Cutting an acyclic C₁₄H₁₆ non-Kekulé diradical into fragments: lower bounds in the Hubbard model

The molecule is C₁₄H₁₆, with the SMILES [CH2]C(=C)C(=C)C(C=C)=C(C=C)C([CH2])=C. Its 14 carbons, numbered in that order, have one π orbital each, and the 13 bonds are 1–2–3, 4–5, 6–7–8, 9–10–11, 12–13, 2–4, 4–6, 6–9, 9–12 and 12–14. The Hamiltonian is H = −t Σ hᵢⱼ + U Σ nᵢ↑nᵢ↓, where hᵢⱼ = Σσ (c†ᵢσ cⱼσ + h.c.) hops along a bond. Here t = 1 and U = 4, so energies are in units of t.

We bound E₀, the lowest energy of this finite lattice model with 14 π electrons, using interacting pieces of at most six atoms.

Bounds are rounded outwards (lower ones down, upper ones up, after a tiny safety margin that can shift even round values). Gaps and percentages come from the printed numbers.

From above, the best determinant found, with Sᶻ = 1, gives −5.988 and a matrix-product state of bond dimension 200 gives E₀ ≤ −7.262, with a hopping energy of −12.2. For a lower bound, put xᵢ = nᵢ − 1 and qᵢ = xᵢ²/2. Since Σxᵢ = 0, the on-site terms equal 4Σqᵢ. If H is cut into pieces, E₀ is at least the sum of their lowest eigenvalues, each taken over all electron numbers N and spins S (Anderson's bound).

Start with the bonds. Each term is shared equally among those of the 13 pieces that contain it. Like pieces share a row.

piece | how many | N, S | energy ≥
−h₁₂ + 4q₁ + (4/3)q₂ | 5 | 2, 0 | −1.07037
−h₂₄ + (4/3)(q₂ + q₄) | 4 | 2, 0 | −1.44152
−h₆₇ + (4/3)q₆ + 2q₇ | 2 | 2, 0 | −1.33334
−h₇₈ + 2q₇ + 4q₈ | 2 | 2, 0 | −1.00001

So E₀ ≥ −5×1.07037 − 4×1.44152 − 2×1.33334 − 2×1.00001 = −15.78463. The pieces' ground states disagree: ⟨q₂⟩ is 0.111 in {1, 2} but 0.171 in {2, 4} (the symmetry-averaged trial state has 0.118). Moving a little of a term to the piece where it contributes the higher energy raises the sum.

The next table tunes the shares, then adds a free-electron piece that spans the whole graph (its minimum is −Σ|one-electron levels|), and then lets overlapping pieces trade terms Sᵢ·Sⱼ, xᵢxⱼ and longer hops that cancel in the sum. A piece that lies inside a larger one is dropped.

pieces | how many | atoms in each | equal | tuned | free piece | trades | gap/hopping energy | seconds
bonds | 13 | 2 | −15.785 | −15.530 | −12.205 | −12.205 | 41% | 2.4
stars (an atom and its neighbours) | 7 | 3–4 | −9.067 | −7.892 | −7.892 | −7.852 | 4.8% | 3.5
connected triples | 17 | 3 | −10.694 | −9.619 | −9.547 | −9.455 | 18% | 5.6
connected sets of four | 25 | 4 | −10.916 | −7.892 | −7.892 | −7.816 | 4.5% | 24
bonds with all their neighbours | 6 | 5–6 | −9.263 | −7.641 | −7.641 | −7.578 | 2.6% | 35

For the bonds with all their neighbours, the three steps remove 81%, 0% and 3% of the equal shares' gap.

Here is a whole certificate on the bonds with all their neighbours, with the shares from the column “tuned” rounded. One piece is left with no terms. A piece's slack is its mean in the trial state less its bound.

piece | copies | N, S | energy ≥ | slack
−(h₁₂ + h₂₃) − 0.8h₂₄ − 0.55h₄₅ − 0.3h₄₆ + 4(q₁ + q₃) + 4.05q₂ + 2.3q₄ + 2q₅ − 0.15q₆ | 1 | 5, 1/2 or 7, 1/2 | −2.074 | 0.044
−0.2(h₂₄ + h₆₉) − 0.45(h₄₅ + h₄₆) − 0.15h₆₇ − 0.05q₂ + 1.75q₄ + 2q₅ + 1.5q₆ | 1 | tie, 4 to 8 electrons | −0.860 | 0.084
−0.25h₄₆ − 0.85h₆₇ − 0.35h₆₉ − h₇₈ − 0.05q₄ + 2.5q₆ + 4(q₇ + q₈) + 0.25q₉ | 1 | 4, 0 or 6, 0 | −1.536 | 0.108
−0.2h₆₉ − 0.8h₉,₁₀ − 0.15h₉,₁₂ − h₁₀,₁₁ + 0.15q₆ + 1.65q₉ + 4(q₁₀ + q₁₁) | 1 | 5, 1/2 | −1.349 | 0.076
−0.25h₆₉ − 0.2h₉,₁₀ − 0.85h₉,₁₂ − (h₁₂,₁₃ + h₁₂,₁₄) + 2.1q₉ + 4(q₁₂ + q₁₃ + q₁₄) | 1 | tie, 5 to 7 electrons | −1.844 | 0.088

So E₀ ≥ −2.074 − 0.860 − 1.536 − 1.349 − 1.844 = −7.663. The slacks add up to 0.400, which is this certificate's gap up to rounding, and 27% of that lies in the piece on {4, 6, 7, 8, 9}. The best entry in the table of all the cuts gives −7.578 ≤ E₀ ≤ −7.262.